Choosing moments to bound the energy of a seven-site cluster with seven bonds in the attractive Hubbard model

The seven sites have one orbital each, and the seven bonds are 1–2–3–4, 5–6, 1–6, 3–5 and 5–7. The Hamiltonian is H = −t Σ hᵢⱼ + U Σ nᵢ↑nᵢ↓, where hᵢⱼ = Σσ (c†ᵢσ cⱼσ + h.c.) hops along a bond. Here t = 1 and U = −4, so energies are in units of t.

E₀ is the lowest energy of this finite lattice model with five electrons. Which of 10 families of constraints raise a lower bound on it most cheaply?

Bounds are rounded outwards (lower ones down, upper ones up). Unless stated otherwise, gaps and percentages come from the printed numbers.

The one-electron levels are −2.214, −1 (twice), 0, 0.539, 1.675 and 2, so five free electrons leave an open shell, with three in the two orbitals at −1, at a total of −7.43. With the interaction, the best determinant found gives E₀ ≤ −11.991, and a Lanczos vector of spin 1/2 over 735 determinants gives E₀ ≤ −12.632. Their difference, 0.641, serves as the correlation energy.

A ground state chosen with total Sᶻ = ½ makes the matrix ⟨A†B⟩ positive semidefinite for A, B in any list of operators, and has ⟨A†(Σnᵢ − 5)⟩ = ⟨A†(Sᶻ − ½)⟩ = 0, so the least ⟨H⟩ under these conditions is a lower bound. The first list has 1, cᵢσ, nᵢ, nᵢ↑nᵢ↓, cᵢ↑cᵢ↓, the spins Sᵢ and their adjoints. Averaging over the symmetry (2↔6, 3↔5, 4↔7) leaves 159 unknown moments, and the bound is −15.429, which up to rounding is the free value plus U for two pairs. No state has the optimal moments found. They make site 3 empty, single and double with probabilities p₀ = 0.486, p₁ = 0.134 and p₂ = 0.380, for which Cauchy–Schwarz limits √(⟨h₂₃⟩² + ⟨h₃₄⟩² + ⟨h₃₅⟩²) to √(8p₁)(√p₀ + √p₂) = 1.36, yet they have √(0.948² + 1.245² + 0.795²) = 1.76.

At site 3 the equations of motion are
  [c₃↑, H] = −c₂↑ − c₄↑ − c₅↑ − 4n₃↓c₃↑,
  [n₃↓c₃↑, H] = −4n₃↓c₃↑ − (n₃↓c₂↑ − S⁻₃c₂↓ + c†₂↓c₃↑c₃↓) − (n₃↓c₄↑ − S⁻₃c₄↓ + c†₄↓c₃↑c₃↓) − (n₃↓c₅↑ − S⁻₃c₅↓ + c†₅↓c₃↑c₃↓).
They suggest some of these 10 candidates, each taken together with adjoints, spin-rotated images and i ↔ j:
- Hubbard operators: nᵢ↓cᵢ↑ on the 7 sites
- hops: Σσ c†ᵢσ cⱼσ on the 7 bonds
- singlet pairs: cᵢ↑cⱼ↓ − cᵢ↓cⱼ↑ on the 7 bonds
- spin-dressed electrons: Sᶻᵢcⱼ↑ + S⁻ᵢcⱼ↓ on the 7 bonds
- pair-dressed holes: c†ⱼ↓cᵢ↑cᵢ↓ on the 7 bonds
- exchange operators: Sᵢ·Sⱼ on the 7 bonds
- spin-dressed Hubbard operators: Sᶻᵢ(nⱼ↓ − ½)cⱼ↑ + S⁻ᵢ(nⱼ↑ − ½)cⱼ↓ on the 7 bonds
- distant spin dressings: Sᶻᵢcₖ↑ + S⁻ᵢcₖ↓ on the 9 pairs i, k two bonds apart
- distant pair dressings: c†ₖ↓cᵢ↑cᵢ↓ on the 9 pairs i, k two bonds apart
- two-site density matrices: ρ ⪰ 0 on the 7 bonds

Each round tries every candidate left. The table gives the share of the remaining gap that it closes, and in brackets the moments that it adds. Of those that close at least 2% and a third of the round's largest share, the best per added moment is kept. A row ends when its family is kept. We stop after six rounds. Figures for sets whose bounds aren't printed use unrounded values.

candidate | round 1 | round 2 | round 3 | round 4 | round 5 | round 6
Hubbard operators | 71% (66) | 59% (44)
hops | 27% (92) | 11% (78) | 0% (78) | 0% (73) | 3% (59) | <0.1% (59)
singlet pairs | 0% (37) | 9% (30) | 0% (30) | 1% (21) | 13% (16)
spin-dressed electrons | 39% (187) | 18% (165) | 17% (235) | 20% (357)
pair-dressed holes | 0% (157) | 21% (143) | 24% (213)
exchange operators | 0% (66) | 0% (66) | 0% (66) | 0% (66) | 0% (66) | 0% (66)
spin-dressed Hubbard operators | 4% (210) | 23% (188) | 11% (235) | 8% (376) | 13% (422) | 8% (422)
distant spin dressings | 0% (272) | 3% (272) | 11% (328) | 12% (495) | 18% (631) | 12% (631)
distant pair dressings | 0% (231) | 8% (231) | 19% (303) | 21% (479) | 29% (588) | 23% (580)
two-site density matrices | 43% (22)

round | added | moments | largest block | seconds for the kept set | E₀ ≥ | gap/correlation energy
1 | two-site density matrices | 181 | 11 | 0.07 | −14.229 | 249%
2 | Hubbard operators | 225 | 11 | 0.08 | −13.285 | 102%
3 | pair-dressed holes | 438 | 15 | 0.1 | −13.127 | 77%
4 | spin-dressed electrons | 795 | 22 | 0.5 | −13.028 | 62%
5 | singlet pairs | 811 | 22 | 0.7 | −12.978 | 54%
6 | distant pair dressings | 1391 | 31 | 1.4 | −12.898 | 41%

The spin-dressed Hubbard operators work together with the two-site density matrices: they raise the bound by 0.113 in round 1, but by 0.360 in round 2. Once the two-site density matrices are in, the gain from hops falls from 0.757 to 0.175. Leaving one family out of the final set multiplies its gap by 1.08 (two-site density matrices), 4.1 (Hubbard operators), 1.62 (pair-dressed holes), 1.48 (spin-dressed electrons), 1.06 (singlet pairs) and 1.30 (distant pair dressings).

Here are some uncertified moments of the optima found, beside the symmetry-averaged trial state's. Some spin correlations are left out.

moment | round 1 | round 2 | round 6 | trial state
⟨n₁⟩ | 0.863 | 0.844 | 0.888 | 1.328
⟨n₂⟩ | 0.780 | 0.780 | 0.749 | 0.547
⟨n₃⟩ | 0.965 | 0.929 | 0.954 | 1.027
⟨n₄⟩ | 0.324 | 0.369 | 0.353 | 0.262
⟨n₁↑n₁↓⟩ | 0.313 | 0.295 | 0.319 | 0.540
⟨n₂↑n₂↓⟩ | 0.287 | 0.269 | 0.249 | 0.146
⟨n₃↑n₃↓⟩ | 0.362 | 0.307 | 0.316 | 0.332
⟨n₄↑n₄↓⟩ | 0.076 | 0.114 | 0.104 | 0.052
⟨h₁₂⟩ | 1.058 | 1.003 | 0.941 | 1.045
⟨h₂₃⟩ | 1.070 | 0.975 | 0.897 | 0.682
⟨h₃₄⟩ | 0.906 | 0.870 | 0.854 | 0.855
⟨h₃₅⟩ | 1.108 | 0.895 | 0.884 | 1.069
⟨S₁·S₂⟩ | – | – | −0.049 | −0.063
⟨S₂·S₃⟩ | – | – | −0.044 | −0.024
⟨S₃·S₄⟩ | – | – | −0.046 | −0.041
⟨S₃·S₅⟩ | – | – | −0.041 | −0.054

The mean occupations per one-electron orbital, each rounded on its own, are:

level | round 1 | round 2 | round 6 | trial state
−2.214 | 1.934 | 1.929 | 1.877 | 1.838
−1.000 | 1.474 | 1.287 | 1.272 | 1.334
0.000 | 0.040 | 0.279 | 0.243 | 0.095
0.539 | 0.068 | 0.108 | 0.140 | 0.172
1.675 | 0.005 | 0.067 | 0.107 | 0.137
2.000 | 0.005 | 0.043 | 0.089 | 0.091

With the multipliers checked in interval arithmetic, the families kept give −12.898 ≤ E₀ ≤ −12.632. For other values of U, here is the bracket with the first list and Hubbard operators, and the share of it that one more family closes.

U | −8 | −2 | 1 | 2 | 4 | 8 | 16
E₀ ≤ | −19.606 | −9.685 | −6.653 | −6.063 | −5.289 | −4.572 | −4.117
E₀ ≥ | −20.772 | −10.139 | −6.815 | −6.468 | −6.086 | −5.806 | −5.615
hops | 0% | 0% | 0% | 0% | 0% | 0% | 0%
singlet pairs | 0% | 0% | 0% | 0% | 0% | 0% | 0%
spin-dressed electrons | 21% | 27% | 53% | 58% | 61% | 64% | 66%
pair-dressed holes | 29% | 20% | 20% | 15% | 13% | 9% | 4%
exchange operators | 0% | 0% | 0% | 0% | 0% | 0% | 0%
spin-dressed Hubbard operators | 14% | 10% | 12% | 19% | 29% | 40% | 50%
distant spin dressings | 10% | 12% | 37% | 30% | 21% | 20% | 12%
distant pair dressings | 15% | 15% | 14% | 7% | 6% | 3% | 1%
two-site density matrices | 40% | 17% | 14% | 20% | 27% | 38% | 46%